Relaxation rate of a facilitated spin chain with a softened constraint

In equilibrium the sites of an infinite chain independently hold 0 or 1, with probabilities 1/5 and 4/5. Site i is redrawn at rate 1 if at least one of the sets {i − 1, i + 2}, {i − 1, i + 3}, {i + 1, i + 2} and {i + 2, i + 3} holds only 1's, and at rate 1/10 otherwise. Bound the generator's gap Δ.

All bounds are rounded outwards (lower ones down, upper ones up). The percentage width comes from the printed bounds, as does the percentage after “at least”, which is rounded down.

Minus the generator is H = Σhᵢ, where hᵢ = g(1 − average over site i), and the rate g depends on the context, which is written with a dot for that site. Comparison with independent sites gives Δ ≥ 1/10.

On 2 free sites (in parentheses) between fixed ones, the slowest blocks of H are
0(00,01,10,11)000 (and 1 more with this spectrum): [[8,−4,−4,0], [−1,5,0,−4], [−1,0,5,−4], [0,−1,−1,2]]/50, eigenvalues 0, 1/10 (×2), 1/5
0(00,01,10,11)001 (and 3 more with this spectrum): [[8,−4,−4,0], [−1,5,0,−4], [−1,0,41,−40], [0,−1,−10,11]]/50, characteristic polynomial x(10x − 1)(500x² − 600x + 91), eigenvalues 0, 1/10, (30 − √445)/50, (30 + √445)/50
0(00,01,10,11)011 (and 1 more with this spectrum): [[44,−40,−4,0], [−10,14,0,−4], [−1,0,41,−40], [0,−1,−10,11]]/50, eigenvalues 0, 1/10, 1, 11/10
0(00,01,10,11)101: [[8,−4,−4,0], [−1,41,0,−40], [−1,0,41,−40], [0,−10,−10,20]]/50, characteristic polynomial x(50x − 41)(50x² − 69x + 10), eigenvalues 0, 0.165, 41/50, 1.22
1(00,01,10,11)010 (and 1 more with this spectrum): [[44,−4,−40,0], [−1,41,0,−40], [−10,0,50,−40], [0,−10,−10,20]]/50, characteristic polynomial x(x − 1)(50x² − 105x + 46), eigenvalues 0, (21 − √73)/20, 1, (21 + √73)/20

On 3 free sites, the slowest blocks of H are
0(000,001,010,011,100,101,110,111)000: [[12,−4,−4,0,−4,0,0,0], [−1,9,0,−4,0,−4,0,0], [−1,0,9,−4,0,0,−4,0], [0,−1,−1,42,0,0,0,−40], [−1,0,0,0,9,−4,−4,0], [0,−1,0,0,−1,6,0,−4], [0,0,−1,0,−1,0,6,−4], [0,0,0,−10,0,−1,−1,12]]/50, characteristic polynomial x(10x − 1)²(5x − 1)²(6250x³ − 9375x² + 3275x − 312), eigenvalues 0, 1/10 (×2), 0.163, 1/5 (×2), 0.293, …
0(000,001,010,011,100,101,110,111)001: [[12,−4,−4,0,−4,0,0,0], [−1,9,0,−4,0,−4,0,0], [−1,0,45,−40,0,0,−4,0], [0,−1,−10,51,0,0,0,−40], [−1,0,0,0,9,−4,−4,0], [0,−1,0,0,−1,6,0,−4], [0,0,−1,0,−1,0,42,−40], [0,0,0,−10,0,−1,−10,21]]/50, eigenvalues 0, 1/10, 0.177, (30 − √445)/50, 0.278, …

Upper bounds. A test function Σₓe^(ikx)uₓ gives Δ ≤ f/S, its Dirichlet form over its variance, per site. Below, [w] is 1 where the string w occurs and 0 elsewhere. For u = [0] at k = 0, f sums probability × rate × |change|² over one direction of each move that contributes: (1→0)11 64/125 × 1/5 × 1; 0(1→0)00 4/625 × 1/50 × 1; 0(1→0)010 16/3125 × 1/50 × 1; 0(1→0)011 64/3125 × 1/5 × 1; 0(1→0)10 16/625 × 1/50 × 1; 1(1→0)000 16/3125 × 1/50 × 1; 1(1→0)001 64/3125 × 1/5 × 1; 1(1→0)01 64/625 × 1/5 × 1; 1(1→0)100 64/3125 × 1/50 × 1; 1(1→0)101 256/3125 × 1/5 × 1. S is the Fourier sum of the covariances at all distances, and both come from unrounded values. The best few distinct bounds from each length of string, with k the best multiple of π/2 or π/3 for each u:
u | mean | covariance at distance 0, 1, … | k | S | f | Δ ≤
[0] | 1/5 | 4/25 | 0 | 4/25 | 0.1487 | 0.930
[01] | 4/25 | 84/625, −16/625 | π | 116/625 | 0.187 | 1.01
[11] | 16/25 | 144/625, 64/625 | 0 | 272/625 | 0.441 | 1.02
[101] | 16/125 | 0.112, −256/15625, 64/15625 | π | 0.1526 | 0.1504 | 0.986
[111] | 64/125 | 0.250, 0.147, 0.0655 | 0 | 2112/3125 | 0.753 | 1.12
[0000] | 1/625 | 0.00160, 0.000317, 24/390625, 4/390625 | 0 | 928/390625 | 5088/1953125 | 159/145
[00000] | 1/3125 | 0.000320, 0.0000639, 0.0000127, 2.46×10⁻⁶, … | 0 | 0.000479 | 0.000559 | 1.17
[000010] | 4/15625 | 0.000256, −6.55×10⁻⁸, −6.55×10⁻⁸, −6.55×10⁻⁸, … | 0 | 0.000256 | 0.000312 | 1.22
Optimizing u on 2, 3, 7, 9 sites (2, 4, 64, 256 parameters, 0.3 s) gives Δ ≤ 0.922, 0.894, 0.674, 0.666 at k = 0.

Lower bounds. Let εₘ be the least nonzero level of m consecutive terms with the worst fixed boundary. Terms more than 3 apart commute, so their products are ≥ 0, and ‖h‖ ≤ 1. Squaring the block and adding its translates, as Knabe did, then gives Δ ≥ (mεₘ − 3²)/(m − 3), which no length below makes positive. More flexibly, a semidefinite program makes Σᵢⱼhᵢhⱼ/(m − |i − j|) − γΣhᵢ/m + Y⊗1 − 1⊗Y ≥ 0 on the block, where Y acts on the excited states of m − 1 terms, within each class of strings that they connect. Over all translates Y cancels and only distant products are missing, so H² ≥ γH and Δ ≥ γ.
m | largest matrix | εₘ ≥ | that boundary | unknowns in Y | γ | seconds
4 | 16 | 1/10 | 0…000 | 448 | 0.349 | 0.1
5 | 32 | 1/10 | 0…000 | 1920 | 0.447 | 2
6 | 64 | 1/10 | 0…000 | 7936 | 0.560 | 69
7 | 128 | 0.099999 | 0…000 | – | not run | 0.08
8 | 256 | 0.099999 | 0…000 | – | not run | 0.5

What mattered at m = 5. Each version of that inequality is limited by a worst block state (uncertified), whose products at distance 0, 1, … add up to about the best γ, in units of its energy. With Y = 0 it has ≈0, ≈0, ≈0, 50, 50% of its energy on successive terms (averaged over degenerate states), whereas Y forces equal shares.
version | % of its energy in the leading contexts | products by distance | γ
Y = 0 | 1·100: 52, 1·000: 28, 0·100: 13, 0·000: 7 | 0.1000, ≈0, ≈0, ≈0, ≈0 | 0.0999
no products beyond distance 3 | 0·000: 22, 1·000: 18, 0·001: 17, 0·010: 11, the rest: 32 | 0.153, 0.061, 0.085, 0.063 | 0.360
full | 0·000: 21, 1·000: 18, 0·001: 17, 0·010: 12, the rest: 32 | 0.161, 0.067, 0.073, 0.067, 0.080 | 0.447

So 0.560 ≤ Δ ≤ 0.666, a width of 16% of the upper bound. The level ε₈ ≤ 0.100001, with ≈0, ≈0, ≈0, ≈0, ≈0, ≈0, 50, 50% of its energy on successive terms (averaged over its degenerate states), lies at least 82% below Δ: the ends put it inside the bulk gap.